Handy–Bessis bounds for the well x⁶ − 0.5x⁵

A particle on the whole line has H = p² + V, with V = x⁶ − 0.5x⁵ and ħ = 2m = 1. Bound the lowest level, E₀.

Bounds, including derived ones, are rounded outwards (lower ones down, upper ones up). Widths come from the printed numbers.

The lowest state has no node, so μₜ = ∫xᵗψ dx are the moments of a positive measure. For a test function h, (H − E)h = R with
  R = −h″ + (x⁶ − 0.5x⁵ − E)h.
At E = E₀, ∫Rψ dx = 0. Taking h = xᵗ gives
  μₜ₊₆ − 0.5μₜ₊₅ − Eμₜ − t(t − 1)μₜ₋₂ = 0
With μ₀ = 1, in terms of E, μ₁, μ₂, μ₃ and μ₅,
  μ₆ = E + 0.5μ₅
  μ₇ = 0.5E + Eμ₁ + 0.25μ₅
  μ₈ = 2 + 0.25E + 0.5Eμ₁ + Eμ₂ + 0.125μ₅
  μ₉ = (16 + 2E + 96μ₁ + 4Eμ₁ + 8Eμ₂ + 16Eμ₃ + μ₅)/16

Their Hankel matrix must be positive. For instance,
  μ₄μ₆ − μ₅² = Eμ₄ + 0.5μ₄μ₅ − μ₅² ≥ 0
  μ₆μ₈ − μ₇² = 2E − 0.5E²μ₁ + E²μ₂ + μ₅ − E²μ₁² − 0.25Eμ₁μ₅ + 0.5Eμ₂μ₅ ≥ 0
Where that fails, some h has R > 0, which the integral above forbids at E₀. At E = 0.8,
  h = x⁴ − 0.4x³ − 7x² + 1.4x + 14
  h″ = 12x² − 2.4x − 14
  R = x¹⁰ − 0.9x⁹ − 6.8x⁸ + 4.9x⁷ + 13.3x⁶ − 7x⁵ − 0.8x⁴ + 0.32x³ − 6.4x² + 1.28x + 2.8
R is positive, with minimum 0.42 at x ≈ −0.654. As h > 0 too, the local energy E + R/h exceeds E, and E₀ > 0.8 (Barta).
At E = 1.4,
  h = x⁶ − 15x⁴ + 2x³ + 75x² − 10x − 108
  h″ = 30x⁴ − 180x² + 12x + 150
  R = x¹² − 0.5x¹¹ − 15x¹⁰ + 9.5x⁹ + 74x⁸ − 47.5x⁷ − 104.4x⁶ + 54x⁵ − 9x⁴ − 2.8x³ + 75x² + 2x + 1.2
R is positive, with minimum 1.2 at x ≈ −0.0133. Here h changes sign at x ≈ −1.43 and 1.69. Kept only where h < 0, so that hR < 0, the test function is a trial state of energy below E, so E₀ < 1.4.
The table has the best bounds found as more moments are used, each with an exactly checked h. Diagonalization guides the search for E. The interval's width is relative to the first excitation energy, E₁ − E₀ ≈ 3.14.

moments up to | matrix size | E₀ | width | seconds
x⁶ | 4 | ≥ −0.1 | — | 0.02
x⁸ | 5 | ≥ −0.1 | — | 0.02
x¹⁰ | 6 | ≥ 0.92 | — | 0.03
x¹² | 7 | [0.99, 1.35] | 0.11 | 0.03
x¹⁴ | 8 | [0.99, 1.156] | 0.053 | 0.04
x¹⁶ | 9 | [1.076, 1.156] | 0.025 | 0.04
x²⁰ | 11 | [1.103, 1.1202] | 0.0055 | 0.06
x²⁴ | 13 | [1.1176, 1.1201] | 8.0×10⁻⁴ | 0.08
x²⁸ | 15 | [1.11809, 1.11837] | 8.9×10⁻⁵ | 0.1
x³² | 17 | [1.118217, 1.118257] | 1.3×10⁻⁵ | 0.2
x⁴⁰ | 21 | [1.11824922, 1.11825003] | 2.6×10⁻⁷ | 0.3

Any positive factor may multiply both the measure and the test function, which changes the recursion. With moments up to x¹², and factors scaled to the diagonalized state's size:

factor | E₀ | width
exp(−0.3x²) | [1.05, 1.45] | 0.13
exp(−0.8x²) | [0.93, 1.22] | 0.092
exp(−2x²) | [1.00, 1.47] | 0.15
exp(−0.2x⁴) | [0.89, 1.21] | 0.10
exp(−0.5x⁴) | ≤ 1.41 | —
exp(−x⁴) | ≤ 1.62 | —

With the factor exp(−0.8x²),
  R = −h″ + 3.2xh′ + (x⁶ − 0.5x⁵ − 2.56x² + 1.6 − E)h
  μₜ₊₆ − 0.5μₜ₊₅ − 2.56μₜ₊₂ + [1.6(2t + 1) − E]μₜ − t(t − 1)μₜ₋₂ = 0
At E = 1.09,
  h = x⁸ − 0.8x⁷ − 4x⁶ + x⁵ − 3x⁴ + 3.2x³ + 13.3x² + 5.1x + 53.4
  h′ = 8x⁷ − 5.6x⁶ − 24x⁵ + 5x⁴ − 12x³ + 9.6x² + 26.6x + 5.1
  h″ = 56x⁶ − 33.6x⁵ − 120x⁴ + 20x³ − 36x² + 19.2x + 26.6
  R = x¹⁴ − 1.3x¹³ − 3.6x¹² + 3x¹¹ − 6.06x¹⁰ + 6.748x⁹ + 48.05x⁸ − 22.438x⁷ − 76.31x⁶ + 15.218x⁵ + 46.022x⁴ − 0.704x³ − 8.801x² − 0.279x + 0.634
R is positive, with minimum 0.055 at x ≈ 0.354. Also h > 0, so E₀ > 1.09.
At E = 1.3,
  h = x⁴ − 0.3x³ − 1.2x² − 0.4x − 6
  h′ = 4x³ − 0.9x² − 2.4x − 0.4
  h″ = 12x² − 1.8x − 2.4
  R = x¹⁰ − 0.8x⁹ − 1.05x⁸ + 0.2x⁷ − 8.36x⁶ + 3.768x⁵ + 16.172x⁴ − 1.946x³ − 4.68x² + 0.4x + 0.6
R is positive, with minimum 0.16 at x ≈ −0.405. Here h changes sign at x ≈ −1.64 and 1.91, so E₀ < 1.3.

moments up to | E₀ with this factor | width | seconds
x⁶ | ≥ −0.6 | — | 0.01
x⁸ | [0.77, 2.2] | 0.46 | 0.02
x¹⁰ | [0.81, 1.26] | 0.14 | 0.02
x¹² | [0.93, 1.22] | 0.092 | 0.03
x¹⁴ | [1.100, 1.22] | 0.038 | 0.04
x¹⁶ | [1.105, 1.138] | 0.011 | 0.05
x²⁰ | [1.1166, 1.1202] | 0.0011 | 0.08
x²⁴ | [1.11781, 1.11838] | 1.8×10⁻⁴ | 0.1
x²⁸ | [1.118235, 1.11832] | 2.7×10⁻⁵ | 0.1
x³² | [1.118242, 1.1182523] | 3.3×10⁻⁶ | 0.2
x⁴⁰ | [1.11824967, 1.11824977] | 3.2×10⁻⁸ | 0.3

Perturbation theory about the oscillator 2.56x², whose lowest state is exp(−0.8x²), multiplies that state by 1 + h₁ + h₂ + …, with
  h₁ = (15000x + 21027x² + 8000x³ − 15000x⁴ + 3840x⁵ − 6400x⁶)/122880
Its partial sums, of the terms as rounded, compare with the best bounds on E₀ as follows.

order | energy term | sum | (sum − nearer bound)/(E₁ − E₀)
0 and 1 | 25759/20480 ≈ 1.258 | 1.258 | 0.045
2 | ≈ −0.635 | 0.623 | −0.16
3 | ≈ 5.147 | 5.770 | 1.5
4 | ≈ −77.935 | −72.165 | −23

Let E* be the lowest level for V = x⁶ − 0.25x⁵. With test functions exp(−0.8x²) h,
  R = −h″ + 3.2xh′ + (x⁶ − 0.25x⁵ − 2.56x² + 1.6 − E)h
  μₜ₊₆ − 0.25μₜ₊₅ − 2.56μₜ₊₂ + [1.6(2t + 1) − E]μₜ − t(t − 1)μₜ₋₂ = 0
  μ₆ = −1.6 + E + 2.56μ₂ + 0.25μ₅
  μ₇ = (−160 + 100E − 1920μ₁ + 400Eμ₁ + 256μ₂ + 1024μ₃ + 25μ₅)/400
  μ₈ = (3040 + 100E − 1920μ₁ + 400Eμ₁ − 12544μ₂ + 1600Eμ₂ + 1024μ₃ + 4096μ₄ + 25μ₅)/1600
At E = 0.9,
  h = x⁶ − 20x⁴ + 100x² + 10x + 290
  h′ = 6x⁵ − 80x³ + 200x + 10
  h″ = 30x⁴ − 240x² + 200
  R = x¹² − 0.25x¹¹ − 20x¹⁰ + 5x⁹ + 97.44x⁸ − 15x⁷ + 358.6x⁶ − 72.5x⁵ − 556x⁴ − 25.6x³ + 207.6x² + 39x + 3
R is positive, with minimum 0.40 at x ≈ 0.891. Also h > 0, so E* > 0.9.
At E = 1.3,
  h = x⁴ − 0.1x³ − 1.1x² − 0.2x − 6
  h′ = 4x³ − 0.3x² − 2.2x − 0.2
  h″ = 12x² − 0.6x − 2.2
  R = x¹⁰ − 0.35x⁹ − 1.075x⁸ + 0.075x⁷ − 8.51x⁶ + 1.756x⁵ + 15.916x⁴ − 0.478x³ − 4.01x² − 0.1x + 0.4
R is positive, with minimum 0.076 at x ≈ 0.386. Here h changes sign at x ≈ −1.70 and 1.80, so E* < 1.3.
Moments up to x⁴⁰ put E* in [1.13837840, 1.13837850], and E* − E₀ in [0.02012863, 0.02012883].